A one-dimensional cluster ABCD with contact forces

The real line holds one particle A of mass 1, one particle B of mass 3, one particle C of mass 9 and a fixed centre D. H = Σpᵢ²/2mᵢ + Σgᵢⱼδ(xᵢ − xⱼ) over six pairs (ħ = 1), where g(AB) = −1, g(AC) = −1, g(AD) = −1, g(BC) = −4, g(BD) = −1 and g(CD) = −3. Is ABCD stable, and where is the bottom E of its spectrum?

Decimal bounds, including those on the margin of stability, are rounded outwards (lower ones down, upper ones up). Percentages come from the printed bounds.

A pair of reduced mass μ has the cusp exp(−κ|x|), with κ = −μg: κ(AB) = 1 × 3/4 = 3/4, κ(AC) = 1 × 9/10 = 9/10, κ(AD) = 1 × 1 = 1, κ(BC) = 4 × 9/4 = 9, κ(BD) = 1 × 3 = 3 and κ(CD) = 3 × 9 = 27. So AB is bound at −½ × 3/4 × 1 = −3/8, AC is bound at −½ × 9/10 × 1 = −9/20, AD is bound at −½ × 1 × 1 = −1/2, BC is bound at −½ × 9 × 4 = −18, BD is bound at −½ × 3 × 1 = −3/2 and CD is bound at −½ × 27 × 3 = −81/2.

Share each particle's kinetic energy equally among its attractive pairs (three for A, three for B, three for C), which then have reduced masses μ(AB) = 9/4, μ(AC) = 27/10, μ(AD) = 3, μ(BC) = 27/4, μ(BD) = 9 and μ(CD) = 27. That gives E ≥ −Σμg²/2 = −7359/40 = −183.9750.

Barta: E is at least the least Hψ/ψ of any positive ψ. The product ψ of the six cusps cancels every δ, and decays in each gap at the rate a = Σκ of the pairs spanning it. With vᵢ = −∂ᵢ ln ψ/mᵢ, the twelve orderings up to reflection have
ordering | a | v | Hψ/ψ = −Σ½mv² | probability
ABCD | 53/20, 139/10, 31 | −53/20, −15/4, −19/10, 0 | −817/20 | 0.1947
ABDC | 53/20, 139/10, 369/10 | −53/20, −15/4, 0, 41/10 | −401/4 | 0.1636
ACBD | 53/20, 151/4, 31 | −53/20, −39/10, 9/4, 0 | −1591/20 | 0.0717
ACDB | 53/20, 151/4, 51/4 | −53/20, −39/10, 0, 17/4 | −1981/20 | 0.1743
ADBC | 53/20, 633/20, 369/10 | −53/20, 0, −7/4, 41/10 | −335/4 | 0.0718
ADCB | 53/20, 633/20, 51/4 | −53/20, 0, 21/10, 17/4 | −1009/20 | 0.2079
BACD | 51/4, 139/10, 31 | −17/4, −23/20, −19/10, 0 | −44 | 0.0405
BADC | 51/4, 139/10, 369/10 | −17/4, −23/20, 0, 41/10 | −517/5 | 0.0340
BCAD | 51/4, 633/20, 31 | −17/4, −21/10, 13/20, 0 | −943/20 | 0.0178
BDAC | 51/4, 151/4, 369/10 | −17/4, 0, 17/20, 41/10 | −1031/10 | 0.0125
CABD | 369/10, 151/4, 31 | −41/10, −17/20, 9/4, 0 | −418/5 | 0.0051
CBAD | 369/10, 633/20, 31 | −41/10, 7/4, 13/20, 0 | −1609/20 | 0.0061
The least value, in BADC, proves E ≥ −517/5 = −103.4000. The probabilities go as 1/Πa, and averaging with their unrounded values gives E ≤ −72.1696.

The v need not be a gradient. Squaring ∂ᵢ + mᵢvᵢ proves E ≥ −max Σ½mv² whenever the separation speeds of two neighbours, before and after their exchange, add up to at least −2g: 2 for AB, 2 for AC, 2 for AD, 8 for BC, 2 for BD and 6 for CD. The centre D keeps v = 0. The optimum rounds to this, with v reversed and negated in mirror images.
ordering | v | Σ½mv²
ABCD | −3.35, −5.13, −2.57, 0 | 74.80865
ABDC | −2.69, −3.48, 0, 3.43 | 74.7257
ACBD | −2.84, −3.86, 1.58, 0 | 74.8256
ACDB | −2.58, −3.41, 0, 3.58 | 74.87925
ADBC | −2.47, 0, −1.48, 3.9 | 74.78105
ADCB | −2.76, 0, 2.59, 5.21 | 74.7114
BACD | −5.23, −1.45, −2.7, 0 | 74.8856
BADC | −4.07, −1.28, 0, 3.3 | 74.67155
BCAD | −5.57, −2.49, 0.76, 0 | 74.7266
BDAC | −3.46, 0, 0.72, 3.55 | 74.92785
CABD | −3.97, −0.95, 1.46, 0 | 74.5727
CBAD | −4.04, 0.88, 0.47, 0 | 74.71925
In ACDB, for instance, AC has −0.83 + 2.83 = 2 with CADB, CD has 3.41 + 2.59 = 6 with ADCB and DB has 3.58 − 1.58 = 2 with ACBD. Hence E ≥ −74.92785.

For an upper bound, let the rate in a gap depend freely on the two groups that it separates: a = 2.7 for A–BCD, 13.1 for B–ACD, 34.9 for C–ABD, 34.3 for D–ABC, 14.8 for AB–CD, 36.4 for AC–BD and 33.8 for AD–BC.
ordering | probability, rounded to sum to 1 | v | Σ½mv² | contacts Σga
ABCD | 0.1761 | −2.7, −121/30, −13/6, 0 | 49.17 | −2.7 − 59.2 − 102.9 = −164.8
ABDC | 0.1731 | −2.7, −121/30, 0, 349/90 | 95.71 | −2.7 − 14.8 − 104.7 = −122.2
ACBD | 0.0716 | −2.7, −337/90, 0.7, 0 | 67.47 | −2.7 − 145.6 − 34.3 = −182.6
ACDB | 0.1875 | −2.7, −337/90, 0, 131/30 | 95.34 | −2.7 − 109.2 − 13.1 = −125
ADBC | 0.0758 | −2.7, 0, −11/30, 349/90 | 71.51 | −2.7 − 33.8 − 139.6 = −176.1
ADCB | 0.2019 | −2.7, 0, 2.3, 131/30 | 56.05 | −2.7 − 101.4 − 52.4 = −156.5
BACD | 0.0363 | −131/30, −1.7, −13/6, 0 | 51.17 | −13.1 − 14.8 − 102.9 = −130.8
BADC | 0.0357 | −131/30, −1.7, 0, 349/90 | 97.71 | −13.1 − 14.8 − 104.7 = −132.6
BCAD | 0.0159 | −131/30, −2.3, −0.5, 0 | 52.53 | −52.4 − 33.8 − 34.3 = −120.5
BDAC | 0.0145 | −131/30, 0, 1.5, 349/90 | 97.39 | −13.1 − 36.4 − 34.9 = −84.4
CABD | 0.0056 | −349/90, −1.5, 0.7, 0 | 69.53 | −34.9 − 36.4 − 34.3 = −105.6
CBAD | 0.0060 | −349/90, 11/30, −0.5, 0 | 67.99 | −139.6 − 33.8 − 34.3 = −207.7
The unrounded entries give E ≤ −73.0301, and sums of 3, 8 and 24 such functions give −73.3018, −73.7457 and −73.8517 (0.60 s).

Against E ≤ −73.8517, relative gaps are 149% for shared kinetic energy, 40% for Barta and 1.3% for the unrounded v, whose bound is −74.7847 (10 ms). Uncertified, the optimum's multipliers (and the trial state) give probability 0.216 (0.201) to ACDB, 0.184 (0.194) to ADCB and 0.192 (0.183) to ABDC, the trial state's three likeliest orderings, while ⟨δ⟩ is 2.39 (2.35) for AB, 2.55 (2.52) for AC, 2.56 (2.57) for AD, 11.50 (11.18) for BC, 10.02 (10.28) for BD and 28.69 (28.41) for CD.

The same bound on the fragments gives thresholds of at least −70.8423 for A + BCD, at least −42.4279 for B + ACD, −327/8 for AB + CD, at least −19.6788 for D + ABC, −37/2 for AD + BC, at least −3.0554 for C + ABD and −39/20 for AC + BD. So ABCD is stable, by at least 3.0094, or about 4.1% of |E|.